How strongly is ⁴⁰Ca²⁺–⁴⁰Ar bound?

Let ρ = r/(2.8 Å) > 0 be the scaled separation in ⁴⁰Ca²⁺–⁴⁰Ar, and u = 1/ρ. At rotational quantum number J, in cm⁻¹,

H = −B d²/dρ² + BJ(J + 1)u² + V, B = 0.1076, V = −6100u⁴ + 3390u⁶ − 37910u⁸ + 64490u¹⁰ − 36950u¹² + 7280u¹⁴.

B belongs to the reduced mass 19.98 daltons. V was fitted to counterpoise-corrected CCSD(T) energies in a diffuse triple-zeta basis from 2.2 to 7.1 Å (rms error 0.5% of the depth), so its coefficients are not the true long-range constants. The rounded numbers define H, whose continuum starts at 0.

Bound the lowest energy E at J = 0, and find the highest J at which H has a negative eigenvalue. All claims are about this model, not about experiment.

Bounds, including the tabulated min U and any figure marked "at least" or "at most", are rounded outwards (lower ones down, upper ones up). The percentages below come from the printed numbers.

V is lowest at u = 1.0231 (r = 2.737 Å), so E ≥ −5846.5. The harmonic quantum there is 206.9. For any W(u), H = B(−d/dρ + W)(d/dρ + W) + U at J = 0, with U = V − 0.1076(W² + u² dW/du), so E ≥ min U. The wall 7280u¹⁴ keeps U bounded below only if W has degree at most 7, with a top coefficient of at most 261 in size. With a constant and one power, the bounds and their slack (the distance to the best upper bound below, −5743.5131) are:

W | min U | slack/zero-point energy (103)
230 − 227u | −5822 | 76%
232 − 223u² | −5796 | 51%
231 − 217u³ | −5770 | 26%
193 − 176.8u⁴ | −5762 | 18%
132 − 118u⁵ | −5775 | 31%
92 − 80u⁶ | −5787 | 42%
64 − 54u⁷ | −5799 | 54%

The best of these has U ≈ −4007.99 + 1243.14u⁴ + 76.09u⁵ + 3390.00u⁶ − 41273.39u⁸ + 64490.00u¹⁰ − 36950.00u¹² + 7280.00u¹⁴, with minima −4008.0 at u = 0, −5761.9 at u = 1.02 and −5725.9 at u = 1.32. Each row below adds the power for which the search found the highest bound (the time is for its last solution alone):

added | W | min U | slack | time
u⁷ | 231.21 − 234.3u⁴ + 20.2u⁷ | −5752.1 | 8.3% | 300 ms
u | 100.87825 + 255.20806u − 410.14556u⁴ + 72.79265u⁷ | −5743.5225 | 0.0091% | 300 ms

From above, ρ^914 exp(−932.6ρ) has ⟨uⁿ⟩ = 1865.2ⁿ(1828 − n)!/1828!. Its kinetic energy is 51.2229 and ⟨V⟩ = −6633.6581 + 3857.1121 − 45228.1514 + 80852.6308 − 48788.5857 + 10145.9684, so E ≤ −5743.460. With the same exponential, Ritz's method gives −5743.5129 with ρ^913 to ρ^916 and −5743.5131 with ρ^911 to ρ^920. The dissociation energy of ⁴⁰Ca²⁺–⁴⁰Ar thus lies in [5743.5131, 5743.5225] cm⁻¹, at least 98.2% of the well's depth. The harmonic level, min V plus half the quantum or −5743.05, is too high by at least 0.46.

Rotation unbinds the pair once 0.1076J(J + 1) + U/u² ≥ 0 everywhere. With W = 0, V/u² ≥ −6022.24, which rules out J ≥ 237. With W = 171u − 206u⁴,

U/u² ≈ −3164.731 − 6100.000u² + 7669.298u³ + 3390.000u⁴ − 42476.114u⁶ + 64490.000u⁸ − 36950.000u¹⁰ + 7280.000u¹² ≥ −5967.399,

and 0.1076·235·236 = 5967.496 rules out J ≥ 235. At J = 234, 60 powers of ρ give an energy of at most −26.9. So the last bound rotational level of ⁴⁰Ca²⁺–⁴⁰Ar has J = 234.

Gaps and ratios use the printed bounds unless stated. Intermediate decimals and uncertified values are each rounded from full precision, but the harmonic level uses the printed min V and quantum. The final lower bound is that of the W with 4 adjustable terms.